Whole electrons as constraints: cyanic acid (HOCN) as the C–N bond stretches, (8e, 8o)

The model geometry is planar Cs, with these bond lengths in Å: C–O 1.29; C–N 1.16; O–H 0.96. Angles: O–C–N 180°, H–O–C 112°. From there C–N is set to r = 1.16, 2.3, 2.9 and 3.7 Å, the pieces moving rigidly. At each point H is the Coulomb Hamiltonian of 8 electrons in the 8 active orbitals of a ¹A′ CASSCF/def2-SVP solution, with 7 inner orbitals (6 a′, 1 a″) kept full. This finite model is defined by its integrals in double precision, and its lower bounds say nothing about the continuum.

The active orbitals are rotated to diagonalize their Löwdin population on one side of the bond, A (O, C and H), assigned to A if that exceeds ½, and made natural within each side. At 3.7 Å, A has orbitals 1, 2, 3, 4 and 5 of these (Cs labels):
1 (a′): σ(O–H); O 2p 60%, H 1s 28%
2 (a′): on C; C 2s 61%, C 2p 36%
3 (a″): C 2pπ
4 (a′): C 2p
5 (a′): σ*(O–H); H 1s 60%, O 2p 22%
6 (a″): N 2pπ
7 (a′): N 2p
8 (a′): N 2p

E(r) is H's lowest singlet eigenvalue, in millihartree (mEh) from −167.733 hartree, and the stretching energy is E(3.7 Å) − E(1.16 Å). Do the density-matrix lower bounds share out fractions of an electron, and what does it buy to forbid that?

Energy bounds are rounded outwards (lower ones down, upper ones up). The gaps and percentages that follow come from the printed numbers.

⟨H⟩ is linear in the one- and two-electron density matrices (the moments), so its minimum under conditions that every state obeys is a lower bound, here certified in interval arithmetic. The minimizing moments are called the optimum. With annihilators a, occupations n = a†a and their total N, ⟨B†B⟩ ≥ 0 for any linear combination B of monomials aa (D), a†a† (Q) or a†a (G). For aaa (T1) or a†aa (T2), the three-electron terms cancel in ⟨B†B + BB†⟩ ≥ 0. The moments are spin-invariant, and obey the sum rules ⟨X(N − 8)⟩ = ⟨XS_z⟩ = 0 for X = 1 or a†a.

A count K, meaning a sum of occupations with integer coefficients, has integer eigenvalues, so ⟨(K − j)(K − j − 1)⟩ ≥ 0 for every whole j. This cut is linear in the moments. It says that if ⟨K⟩ has the fractional part f, then K's variance is at least f(1 − f), where G only asks for 0.

Full CI gives a numerically exact trial state Ψ, and a stretching energy of 363.772 mEh. Each lower bound below is followed by its gap to the trial energy, as a share of that. N_A counts the active electrons on A, and is listed by its mean and variance (rounded and uncertified). A ! marks a variance that no state could have.
r | E ≤ | N_A in Ψ | E ≥ by DQG | its N_A | E ≥ by DQG+T1+T2 | its N_A
1.16 Å | 0.231 | 4.645, 0.815 | −5.27 (1.5%) | 4.646, 0.789 | −0.515 (0.21%) | 4.646, 0.808
2.3 Å | 340.49 | 4.979, 0.145 | 313.7 (7.4%) | 4.948, 0.133 | 335.73 (1.3%) | 4.954, 0.144
2.9 Å | 361.939 | 5.005, 0.016 | 353.57 (2.3%) | 4.986, 0.027 | 361.647 (0.080%) | 5.002, 0.017
3.7 Å | 364.003 | 5.001, 0.001 | 361.37 (0.72%) | 4.996, 0.002 ! | 363.991 (0.0033%) | 5.001, 0.001
So at 3.7 Å, DQG shares the charge between the sides as no state or mixture of states could.

At 3.7 Å, Ψ has the leading weights |21110111⟩ 0.9896, |01112111⟩ 0.0087, |22110110⟩ 0.0007, |11102111⟩ 0.0006 (digits are occupations), and the mean occupations 1.98, 1.00, 1.00, 1.00, 0.02, 1.00, 1.00, 1.00. The DQG optimum has 1.98, 1.03, 0.98, 0.99, 0.02, 1.00, 1.00, 1.00. A search over coefficients 0 and ±1 now adds, at first one at a time, cuts that are violated by over 0.001 (n with no arrow counts both spins). Each line describes the optimum under the cuts above it, only the first few are shown, and a sum marked ≈ was taken before rounding. From DQG, each line's cut is the best of up to six tried, except an opening one for N_A.

From DQG, where E ≥ 361.37:
K = N_A = n₁ + n₂ + n₃ + n₄ + n₅ has the mean 4.9964 and the variance 0.0021, below 0.9964×0.0036 = 0.0036 (in Ψ, 5.0006 and 0.0010). Imposing ⟨(K − 4)(K − 5)⟩ ≥ 0 gives E ≥ 361.38, with 0.4% of the gap closed.
K = n₂↑ + n₃↑ + n₄↑ + n₅↓ + n₆↑ + n₇↑ + n₈↑ − n₂↓ − n₃↓ − n₄↓ − n₅↑ − n₆↓ − n₇↓ has the mean 0.499 and the variance 0.229, below 0.499×0.501 = 0.250 (in Ψ, 0.500 and 0.251). Imposing ⟨K(K − 1)⟩ ≥ 0 gives E ≥ 361.40, with 1.1% of the gap closed so far.
K = n₂↑ + n₃↑ + n₄↑ + n₅↓ + n₆↑ + n₇↑ + n₈↑ − n₂↓ − n₃↓ − n₄↓ − n₅↑ − n₇↓ − n₈↓ has the mean 0.501 and the variance 0.221, below 0.501×0.499 = 0.250 (in Ψ, 0.500 and 0.251). Imposing ⟨K(K − 1)⟩ ≥ 0 gives E ≥ 361.50, with 4.9% of the gap closed so far.
K = n₂↑ + n₃↑ + n₄↑ + n₅↓ + n₆↑ + n₇↑ + n₈↑ − n₂↓ − n₃↓ − n₄↓ − n₅↑ − n₆↓ − n₈↓ has the mean 0.501 and the variance 0.200, below 0.501×0.499 = 0.250 (in Ψ, 0.500 and 0.251). Imposing ⟨K(K − 1)⟩ ≥ 0 gives E ≥ 362.597, with 47% of the gap closed so far.
K = n₂ + n₈ has the mean 2.022 and the variance 0.003, below 0.022×0.978 = 0.022 (in Ψ, 2.000 and 0.000). Imposing ⟨(K − 2)(K − 3)⟩ ≥ 0 gives E ≥ 362.609, with 47% of the gap closed so far.

At 2.3 Å, the orbitals are 1 [σ(O–H), a′], 2 [on C, a′], 3 [C 2p, a′], 4 [C 2pπ, a″], 5 [σ*(O–H), a′], 6 [N 2pπ, a″], 7 [N 2p, a′] and 8 [N 2p, a′], with the first 5 on A. Ψ has the leading weights |21110111⟩ 0.687, |22100210⟩ 0.106, |22110110⟩ 0.054, |21100211⟩ 0.037, and the mean occupations 1.98, 1.19, 0.95, 0.84, 0.02, 1.14, 1.05, 0.83. The DQG optimum has 1.98, 1.32, 0.89, 0.74, 0.02, 1.22, 1.09, 0.73.

From DQG, where E ≥ 313.7:
K = n₄ + n₆ has the mean 0.740 + 1.223 ≈ 1.963 and, from its terms' variances and covariances, the variance 0.215 + 0.214 + 2(−0.214) ≈ 0.002, below 0.963×0.037 = 0.036 (in Ψ, 1.983 and 0.051). Imposing ⟨(K − 1)(K − 2)⟩ ≥ 0 gives E ≥ 313.8, with 0.4% of the gap closed.
K = n₁ + n₃ + n₅↓ + n₇ − n₂ − n₈ has the mean 1.923 and the variance 0.029, below 0.923×0.077 = 0.071 (in Ψ, 1.965 and 0.120). Imposing ⟨(K − 1)(K − 2)⟩ ≥ 0 gains next to nothing.
K = n₂↓ + n₃↓ + n₄↓ + n₆↓ + n₇↓ + n₈↓ − n₁↓ − n₄↑ − n₅↓ has the mean 1.630 and the variance 0.217, below 0.630×0.370 = 0.233 (in Ψ, 1.578 and 0.246). Imposing ⟨(K − 1)(K − 2)⟩ ≥ 0 gives E ≥ 314.3, with 2.2% of the gap closed so far.

The lower bounds after up to 69 such cuts each (at most 12 a round), with the share of each gap that the cut for N_A alone closes, and that all of them close (– if the search found none violated by over 0.001 at the start, or there was no gap):
r | DQG and cuts | N_A alone | all cuts | DQG+T1+T2 and cuts | N_A alone | all cuts
1.16 Å | −5.27 (1.5%) | – | 0% | −0.515 (0.21%) | – | –
2.3 Å | 314.9 (7.0%) | – | 4.5% | 335.73 (1.3%) | – | –
2.9 Å | 355.49 (1.8%) | – | 23% | 361.647 (0.080%) | – | –
3.7 Å | 363.098 (0.25%) | 0.4% (E ≥ 361.38) | 66% | 363.991 (0.0033%) | – | –

At 3.7 Å, DQG with cuts (19 s, the whole search included) is still looser than DQG+T1+T2 without (8.0 s). In this orbital space the stretching energy is at least 361.37 − 0.231 = 361.139 mEh by DQG, and at least 363.991 − 0.231 = 363.76 by DQG+T1+T2.